Two coupled potential curves

(a) A particle on the line with two internal states has H = −d²/dx² + [[V₁, C], [C, V₂]] (ħ²/2m = 1), with V₁ = x², V₂ = x² − 4x and C = 3. Enclose its lowest energy E₀.
(b) As in (a), with V₂ = x² − 4x + 1.

Bounds are rounded outwards (lower ones down, upper ones up). Gaps and percentages come from the rounded numbers as printed.

(a) Each channel obeys −d²/dx² ≥ W′ − W² with a W of its own. So with Uᵢ = Vᵢ + Wᵢ′ − Wᵢ², H ≥ E if U₁ > E and (U₁ − E)(U₂ − E) ≥ C² everywhere.

The uncoupled oscillators' W₁ = x and W₂ = x − 2 give the constants 1 and −3, so E₀ ≥ −1 − √(2² + 9) = −1 − √13 > −4.606.

Take W₁ = W₂ = 3x/4 − 5/4, and E = −13/3. Then
  U₁ − E = 7x²/16 + 15x/8 + 169/48 = (7/16)(x + 15/7)² + 127/84
  U₂ − E = 7x²/16 − 17x/8 + 169/48
  (U₁ − E)(U₂ − E) − C² = 49x⁴/256 − 7x³/64 − 347x²/384 − 169x/192 + 7825/2304 = (49/256)(x² − 2x/7 − 3)² + (11/48)(x − 29/11)² + 8/99
so E₀ ≥ −13/3 > −4.334.

Upper bound. Put exp(−a(x − bᵢ)²/2) in channel i, with overlap exp(−a(b₁ − b₂)²/4). For a = 1, b₁ = 7/5 and b₂ = 9/5, the channels' energies are 1/2 + 1/2 + 49/25 = 74/25 and 1/2 + 1/2 − 99/25 = −74/25, and their coupling is 3e^(−1/25). So E₀ ≤ −√((74/25)² + 9e^(−2/25)) < −4.131.

So −4.334 ≤ E₀ ≤ −4.131, a gap of 22% of the height above the lower adiabatic curve's minimum (0.910). Numerically (uncertified) E₀ ≈ −4.1370. On the same scale the lower bounds −4.606 and −4.334 miss it by 52% and 22%, and the upper by 0.66%.

(b) The uncoupled oscillators' W₁ = x and W₂ = x − 2 give the constants 1 and −2, so E₀ ≥ −1/2 − √((3/2)² + 9) = −1/2 − 3√5/2 > −3.8542.

Take W₁ = W₂ = 3x/4 − 7/6, and E = −7/2. Then
  U₁ − E = 7x²/16 + 7x/4 + 26/9 = (7/16)(x + 2)² + 41/36
  U₂ − E = 7x²/16 − 9x/4 + 35/9
  (U₁ − E)(U₂ − E) − C² = 49x⁴/256 − 7x³/32 − 35x²/36 + 11x/36 + 181/81 = (x − 2)²[(49/256)(x + 10/7)² + 5285/100512] + (9/1396)(x − 457/54)²
so E₀ ≥ −7/2 = −3.5.

Take W₁ = 3x/4 − 5/6 and W₂ = 11x/12 − 19/12, and E = −10/3. Then
  U₁ − E = 7x²/16 + 5x/4 + 61/18 = (7/16)(x + 10/7)² + 629/252
  U₂ − E = 23x²/144 − 79x/72 + 395/144
  (U₁ − E)(U₂ − E) − C² = 161x⁴/2304 − 323x³/1152 + 7669x²/20736 − 1501x/5184 + 767/2592 = (x − 2)²[(161/2304)(x − 1/161)² + 59447/834624] + (1/64)(x − 1/27)² + 8/729
so E₀ ≥ −10/3 > −3.3334.

For a = 9/10, b₁ = 6/5 and b₂ = 17/10, the channels' energies are 9/20 + 5/9 + 36/25 = 2201/900 and 9/20 + 5/9 − 291/100 = −857/450, and their coupling is 3e^(−9/160). So E₀ ≤ 487/1800 − √((87/40)² + 9e^(−9/80)) < −3.3033.

So −3.3334 ≤ E₀ ≤ −3.3033, a gap of 3.4% of the height above the lower adiabatic curve's minimum (0.877). Numerically (uncertified) E₀ ≈ −3.30569. On the same scale the lower bounds −3.8542, −3.5000 and −3.3334 miss it by 63%, 22% and 3.2%, and the upper by 0.27%.